Boundary terms in a cluster bound for the t–J model on a chain with four-rings, pentagons and three sites per cell at n = 5/6

Spin-½ electrons move on an infinite one-dimensional lattice with sites A, B and C in each cell, and the operators c are projected so that no site is doubly occupied. Each cell's bonds, with the far end's cell offset in brackets, are of four types:
  α: A–C
  β: B–C, A–B(1)
  γ: B–B(1)
  δ: C–A(1)
Coordination numbers are 3 for A and C, and 4 for B.

  H = Σ_bonds [−t T_ij + J(S_i·S_j − (1/4) n_i n_j)],

with T_ij = Σ_σ (c†_iσ c_jσ + h.c.), n_i = n_i↑ + n_i↓ and S_i the spin at i. Here t = 1 and J = 0.3. There are n = 5/6 electrons per site, or 5/2 per cell, and e is the ground-state energy per site.

Take the cluster A0 B0 C0 A1 B1, with sites numbered 1 to 5 in that order. Sites are named by position, so B1 is site B of cell 1. Which equalities between the means of equivalent operators raise its lower bound on e most, once the weights of H's own terms are optimized?

Bounds are rounded outwards (lower ones down, upper ones up). Gaps and percentages come from the printed numbers.

Averaging a ground state over the lattice's symmetries keeps its energy and gives equivalent terms equal means. The equivalent sites are A ~ C. So if a cluster operator h has the same total coefficient, for each type of term, as one cell of H − μ Σ n_i, then 3e − 2.5μ = ⟨h⟩, which is at least the lowest level λ of h over all sectors of particle number and Sᶻ. Each bound has its own best μ, and a cluster's means refer to a mixture of the lowest states of h with the right density. The cluster has the bonds α 13, β 15 23, γ 25, δ 34. Equal weights give
  h = −(T_13 + T_15 + T_23 + T_25 + T_34) + 0.3(S_1·S_3 + S_1·S_5 + S_2·S_3 + S_2·S_5 + S_3·S_4) − 0.075(n_1 n_3 + n_1 n_5 + n_2 n_3 + n_2 n_5 + n_3 n_4) − μ[(2/3)(n_1 + n_3 + n_4) + 0.5(n_2 + n_5)],
and e ≥ −0.72731 at μ ≈ 2.29. The largest sector has 30 states. Some of the means that should agree are (uncertified)
  T_15 0.290, T_23 0.440;
  S_1·S_5 −0.389, S_2·S_3 −0.165;
  n_1 n_5 0.642, n_2 n_3 0.505;
  n_1 0.879, n_3 0.834, n_4 0.961;
  n_2 0.671, n_5 0.763.
The optimized weights, at μ = 2.17, round to
  h = −T_13 − 1.01 T_15 − 0.99 T_23 − T_25 − T_34 + 0.3 S_1·S_3 + 0.28 S_1·S_5 + 0.32 S_2·S_3 + 0.3 S_2·S_5 + 0.3 S_3·S_4 − 0.075 n_1 n_3 + 0.19 n_1 n_5 − 0.34 n_2 n_3 − 0.075 n_2 n_5 − 0.075 n_3 n_4 − 1.74 n_1 − 1.98 n_3 − 0.62 n_4 − 0.81 n_2 − 1.36 n_5.
With 0, 1, 2, … electrons the lowest levels are about 0.00, −3.68, −6.28, −7.28, −7.544, −7.544. The proved minimum gives e ≥ [−7.54375 + 2.17 × 2.5]/3 = −0.70625. A separate certificate, not shown, has less rounded coefficients, and its own minimum over all particle numbers gives −0.70596.

Upper bounds come from trial states. Uncorrelated sites, filled at random, have energy −25/288. A Fermi sea with one fixed spin direction on each site in a quadrupled cell (a net spin of 0.19 per site, densities that differ by up to 0.36 on equivalent sites) gives e ≤ −0.47061. Matrix-product states of bond dimension 16, 40 and 100 give e ≤ −0.59097, −0.59449 and −0.59515. A gap is the distance from a lower bound to −0.59515, relative to the energy −25/288 + 0.59515 ≈ 0.50834 gained over the uncorrelated sites.

If operators F and G are equivalent in the lattice, a multiple of F − G may be added to h, and the best one forces ⟨F⟩ = ⟨G⟩. We write S_ij = ½ c†_i σ c_j + h.c. (σ being the Pauli matrices). For the five types of operator whose means disagree most, among simple ones on up to three orbitals, imposing just the most violated relation gives
  n_4 T_35 − n_3 T_45, with mean 0.104: e ≥ −0.70500;
  T_35 − T_45, with mean 0.104: e ≥ −0.70500;
  n_1 T_35 − n_3 T_12, with mean 0.063: e ≥ −0.70586;
  n_2 T_35 − n_5 T_12, with mean 0.063: e ≥ −0.70586;
  S_4·S_35 − S_3·S_45, with mean 0.060: e ≥ −0.70380.
Each step below makes such trials and keeps the best, reoptimizing all coefficients. An arrow is a translation, and ~ another symmetry.
step | F | G | their sites | ⟨F⟩, ⟨G⟩ before | both after | lower bound | its rise as a share of the starting gap
1 | S_4·S_35 | S_3·S_45 | A1 C0 B1 ~ C0 A1 B1 | 0.122, 0.062 | 0.115 | −0.70380 | 1.9%
2 | S_1·S_2 | S_4·S_5 | A0 B0 → A1 B1 | 0.043, −0.017 | −0.013 | −0.70285 | 0.9%
3 | n_4 T_35 | n_3 T_45 | A1 C0 B1 ~ C0 A1 B1 | −0.108, −0.223 | −0.180 | −0.70145 | 1.3%
4 | S_3·S_25 | S_1·S_25 | C0 B0 B1 ~ A0 B0 B1 | 0.013, −0.103 | −0.011 | −0.69934 | 1.9%
5 | S_2·S_15 | S_5·S_23 | B0 A0 B1 ~ B1 B0 C0 | −0.003, −0.042 | −0.015 | −0.69808 | 1.1%
6 | n_3 S_1·S_5 | n_1 S_2·S_3 | C0 A0 B1 ~ A0 B0 C0 | −0.104, −0.114 | −0.114 | −0.69755 | 0.5%
7 | n_2 S_1·S_5 | n_5 S_2·S_3 | B0 A0 B1 ~ B1 B0 C0 | −0.100, −0.110 | −0.107 | −0.69726 | 0.3%
8 | T_12 | T_45 | A0 B0 → A1 B1 | −0.131, −0.135 | −0.134 | −0.69724 | 0.02%

At step 4 the largest mismatch, 0.138 between T_12 and T_45, would have gained 0.00085, against 0.00211 for the one kept.

Optimizing the weights of H's terms imposes 6 relations and gives −0.70596. Whole families add to that:
family | more relations | lower bound | share of that gap closed
+ S_k·S_ij | 7 | −0.70152 | 4.0%
+ n_k S_i·S_j | 7 | −0.70402 | 1.8%
+ S_i·S_j | 2 | −0.70499 | 0.9%
+ T_ij | 2 | −0.70500 | 0.9%
+ n_k T_ij | 7 | −0.70500 | 0.9%
+ the families on up to two orbitals together | 6 | −0.70253 | 3.1%
+ the families on up to three orbitals together | 29 | −0.69715 | 8.0%
The single families' largest mismatches at the optimized weights are S_4·S_35 0.122 against S_3·S_45 0.062; n_5 S_1·S_2 0.057 against n_2 S_3·S_5 0.036; S_1·S_2 0.045 against S_4·S_5 −0.011; T_35 −0.075 against T_45 −0.179; n_4 T_35 −0.075 against n_3 T_45 −0.179.
The families n_i n_j and n_k n_i n_j, with four relations in all, gain next to nothing alone and have no row. The last row took 0.1 s from a warm start, and the eight chosen relations reach 99% of its gain over their starting point.

The gap 0.10200 of the best bound splits among the terms of H by the difference of their uncertified means:
term | coefficient per site | mean in the bound | in the best trial state | part of the gap
T_ij on α bonds | −1/3 | 0.1973 | 0.2770 | −0.027
S_i·S_j on α bonds | 0.1 | −0.0798 | −0.1533 | −0.007
n_i n_j on α bonds | −0.025 | 0.7518 | 0.6796 | 0.002
T_ij on β bonds | −2/3 | 0.3283 | 0.2576 | 0.047
S_i·S_j on β bonds | 0.2 | −0.1296 | −0.1532 | −0.005
n_i n_j on β bonds | −0.05 | 0.6241 | 0.6739 | −0.002
T_ij on γ bonds | −1/3 | 0.4919 | 0.2248 | 0.089
S_i·S_j on γ bonds | 0.1 | −0.0501 | −0.1752 | −0.013
n_i n_j on γ bonds | −0.025 | 0.4963 | 0.6709 | −0.004
T_ij on δ bonds | −1/3 | 0.2467 | 0.2798 | −0.011
S_i·S_j on δ bonds | 0.1 | −0.4624 | −0.1500 | 0.031
n_i n_j on δ bonds | −0.025 | 0.7518 | 0.6784 | 0.002

Result: −0.69715 ≤ e ≤ −0.59515, a gap of 20%. The lower bound comes from adding the families on up to three orbitals together, by a separate certificate that is not shown. The best mean-field energy found, −0.47061, is too high by 0.12454 to 0.22654.